Intermediate Hamiltonians for the Gaussian well

In the continuum in three dimensions, H = −∇² + V(r) (ħ = 1, mass ½), with V(r) = −4e^(−r²). Bound the lowest level E with ℓ = 0, by splitting off a solvable Coulomb Hamiltonian H₀ and projecting the rest on N functions. Errors, in brackets, are relative to the binding energy.

Bounds are rounded outwards (lower ones down, upper ones up), and the Sturmians' κ and Z in the safe direction. Errors come from the printed numbers.

Write H = H₀ + W with W > 0. By Cauchy–Schwarz, W ≥ Σ|i⟩(B⁻¹)ᵢⱼ⟨j| for any N functions, where Bᵢⱼ = ⟨i|1/W|j⟩. Bazley takes H₀'s lowest eigenstates, so the levels are bounded below by those of an N×N matrix, but capped at the first level of H₀ that is left out. Ritz's upper bound uses ⟨i|W|j⟩ in place of B⁻¹. Integrals and eigenvalues are enclosed in interval arithmetic, and errors are measured from the middle of a validated node count's interval. The tables give that matrix's lowest eigenvalue, the cap, and the resulting bounds.

For ℓ = 0, −0.1509 < E < −0.1508. The base potential −1.8/r leaves W = 1.8/r − 4e^(−r²). H₀'s levels begin −0.81, −0.2025 and −0.09, and its first two reduced radial functions are r e^(−9r/10) and (1 − 9r/20)r e^(−9r/20). In the first, ⟨1/W⟩ ≈ 2.346342, whose inverse 0.426195 replaces ⟨W⟩ ≈ 0.686720. For N = 2, with normalized functions, B ≈ [[2.34634, 0.0983761], [0.0983761, 3.84434]] and B⁻¹ ≈ [[0.426653, −0.0109180], [−0.0109180, 0.260402]].
N | matrix's lowest | cap | lower | Ritz
1 | −0.3838 | −0.2025 | −0.384 (155%) | −0.123 (18%)
2 | −0.3836 | −0.09 | −0.384 (155%) | −0.132 (12%)
3 | −0.3835 | −81/1600 | −0.384 (155%) | −0.132 (12%)
4 | −0.3834 | −0.0324 | −0.384 (155%) | −0.132 (12%)
6 | −0.3833 | −81/4900 | −0.384 (155%) | −0.132 (12%)

The deeper base −7.5/r, tuned for N = 6, has the levels −225/16, −225/64 and −25/16. In its lowest state, ⟨1/W⟩ ≈ 0.0654303, whose inverse 15.2834 replaces ⟨W⟩ ≈ 24.8054. For N = 2, with normalized functions, B ≈ [[0.0654303, −0.0239552], [−0.0239552, 0.228768]] and B⁻¹ ≈ [[15.8927, 1.66419], [1.66419, 4.54550]].
N | matrix's lowest | cap | lower | Ritz
1 | 1.221 | −225/64 | −3.52 (2230%) | 10.8 (7260%)
2 | −0.2816 | −25/16 | −1.57 (941%) | 0.012 (108%)
3 | −0.2940 | −225/256 | −0.879 (483%) | −0.057 (62%)
4 | −0.2944 | −9/16 | −0.563 (273%) | −0.074 (51%)
6 | −0.2945 | −225/784 | −0.295 (96%) | −0.074 (51%)
The cap sets the lower bound on E at N = 1, 2, 3 and 4.

Bound Coulomb states are not complete, but the Sturmians Sₙ, which are r e^(−κr) times Laguerre polynomials orthonormal in the weight 1/r, are. With a base −Z/r, they make H₀ + κ² diagonal, with entries 2κ(n + 1) − Z for n = 0, 1, …. Projecting W on Sₙ/r then proves E ≥ −κ² if that diagonal plus B⁻¹ is positive, and no omitted entry is negative. Any Z ≥ 1.8 keeps W positive, and Z is taken about as large as the omitted entries allow. The Ritz column uses its own κ, at which −κ² is its result. For N = 1, κ = 0.538 and Z = 2.15 give the entries −1.074 and 0.002, and B⁻¹ ≈ 1.07427 lifts the first to 0.00027. For N = 2, κ = 0.462 and Z = 2.76 give the entries −1.836, −0.912 and 0.012. Then B ≈ [[0.516923, 0.130447], [0.130447, 0.481226]], and the sum [[0.240574, −0.562901], [−0.562901, 1.31861]] has determinant 0.00037.
N | κ | Z | lower | Sturmian Ritz | time
1 | 0.538 | 2.15 | −0.290 (92%) | none found | 60 ms
2 | 0.462 | 2.76 | −0.214 (42%) | none found | 0.2 s
3 | 0.434 | 3.4 | −0.189 (25%) | none found | 0.3 s
4 | 0.419 | 4.1 | −0.176 (17%) | −0.125 (17%) | 0.6 s
6 | 0.403 | 5.6 | −0.163 (8.1%) | −0.135 (11%) | 0.9 s
From below, one Sturmian beats the best result with six bound states.